Building the Kantorovich potential of four electrons on 7 sites of a honeycomb lattice

A finite lattice model has four electrons, at most one per site. Along two unit vectors at 60°, the sites are A (1,0), B (3,0), C (1,1), D (2,1), E (2,2), F (3,2), G (0,3):

  A   B
   C D
      E F
   G

The Coulomb pair energy 60/r is rounded to w = 60, 35, 30, 23, 20, 17 at squared distances r² = 1, 3, 4, 7, 9, 12. The mean occupations are ρ = A 0.3, B 0.6, C 0.5, D 0.9, E 0.9, F 0.5, G 0.3. A plan is a mixture of configurations (lists of occupied sites) with these means, and V is the least mean repulsion of any plan. No quantum state with these occupations has less.

The pair energies are
   B  C  D  E  F  G
A 30 60 35 23 17 23
B    35 60 35 30 20
C       60 35 23 35
D          60 35 30
E             60 35
F                23

Given any potential u on the sites, call a configuration's repulsion minus its sum of u its net energy. If c is the lowest of the 35 net energies, averaging gives V ≥ c + Σ u_i ρ_i. Start from u = 0. The lowest configuration is ABFG, so V ≥ c = 30 + 17 + 23 + 30 + 20 + 23 = 143.

If every lowest configuration has at most k electrons in a set S, but ρ(S) > k, raising u on S by δ gains δ(ρ(S) − k), until a fuller configuration ties. Each step scans many sets for an S with a large gain. It lists the configurations that are lowest, then one that ties with them soonest and its present net energy.
1. S = BDEF has ρ = 2.9 but gets 2 from ABFG. ABEF has 3 there, at 195, so δ = 52. Now u = (0, 52, 0, 52, 52, 52, 0), c = 39, V ≥ 189.8.
2. S = CDE has ρ = 2.3 but gets at most 1 from ABEF, ABFG. BCEF has 2 there, at 218 − 52 − 52 − 52 = 62, so δ = 23. Now u = (0, 52, 23, 75, 75, 52, 0), c = 16, V ≥ 219.7.
3. S = CDEG has ρ = 2.6 but gets at most 2 from ABEF, BCEF. BDEG has 3 there, at 240 − 52 − 75 − 75 = 38, so δ = 22. Now u = (0, 52, 45, 97, 97, 52, 22), c = −28, V ≥ 232.9.
4. S = ACD has ρ = 1.7 but gets 1 from BCEF, BDEG. CDEF has 2 there, at 273 − 45 − 97 − 97 − 52 = −18, so δ = 10. Now u = (10, 52, 55, 107, 97, 52, 22), c = −38, V ≥ 239.9.
5. S = ABCD has ρ = 2.3 but gets 2 from BCEF, BDEG, CDEF. BCDE has 3 there, at 285 − 52 − 55 − 107 − 97 = −26, so δ = 12. Now u = (22, 64, 67, 119, 97, 52, 22), c = −62, V ≥ 243.5.
6. S = ACG has ρ = 1.1 but gets 1 from BCDE, BCEF, BDEG, CDEF. BCEG has 2 there, at 195 − 64 − 67 − 97 − 22 = −55, so δ = 7. Now u = (29, 64, 74, 119, 97, 52, 29), c = −69, V ≥ 244.2.
7. S = ABDF has ρ = 2.3 but gets at most 2 from BCDE, BCEF, BCEG, BDEG, CDEF. ADEF has 3 there, at 230 − 29 − 119 − 97 − 52 = −67, so δ = 2. Now u = (31, 66, 74, 121, 97, 54, 29), c = −73, V ≥ 244.8.
8. S = ACG has ρ = 1.1 but gets 1 from ADEF, BCDE, BCEF, BDEG, CDEF. ADEG has 2 there, at 206 − 31 − 121 − 97 − 29 = −72, so δ = 1. Now u = (32, 66, 75, 121, 97, 54, 30), c = −74, V ≥ 244.9.

The lowest configurations can now be mixed into ρ, and such a plan attains the bound:
probability | configuration | repulsion | sum of u
0.3 | ADEF | 35 + 23 + 17 + 60 + 35 + 60 = 230 | 304
0.3 | BCDE | 35 + 60 + 35 + 60 + 35 + 60 = 285 | 359
0.2 | BDEG | 60 + 35 + 20 + 60 + 30 + 35 = 240 | 314
0.1 | BCEF | 35 + 35 + 30 + 35 + 23 + 60 = 218 | 292
0.1 | CDFG | 60 + 23 + 35 + 35 + 30 + 23 = 206 | 280
Hence V = 0.3·230 + 0.3·285 + 0.2·240 + 0.1·218 + 0.1·206 = 244.9, which is 30.28 below the mean field, Σ_{i<j} w_ij ρ_i ρ_j = 275.18. Relative to that 30.28, the gap was 337% initially, 83% after step 2, 17% after step 4, 2.3% after step 6 and 0.33% after step 7.

Since c doesn't depend on ρ, the same u is a tangent bound for every other density:
charge moved | tangent bound | exact | an optimal plan
0.1 from A to G | 244.9 − 0.1·2 = 244.7 | 244.7 | 0.3 BDEG + 0.2 ADEF + 0.2 BCDE + 0.1 BCEF + 0.1 CDEF + 0.1 CDFG
0.2 from A to B | 244.9 + 0.2·34 = 251.7 | 253.4 | 0.3 BCDE + 0.2 BDEG + 0.1 ADEF + 0.1 BCEF + 0.1 BDEF + 0.1 BDFG + 0.1 CDEF
0.2 from E to B | 244.9 − 0.2·31 = 238.7 | 239 | 0.4 BCDE + 0.2 BDFG + 0.1 ABDE + 0.1 ADEF + 0.1 ADFG + 0.1 BCEF
0.3 from G to F | 244.9 + 0.3·24 = 252.1 | 255.4 | 0.3 ADEF + 0.2 BCDE + 0.2 BDEF + 0.1 BCDF + 0.1 BCEF + 0.1 CDEF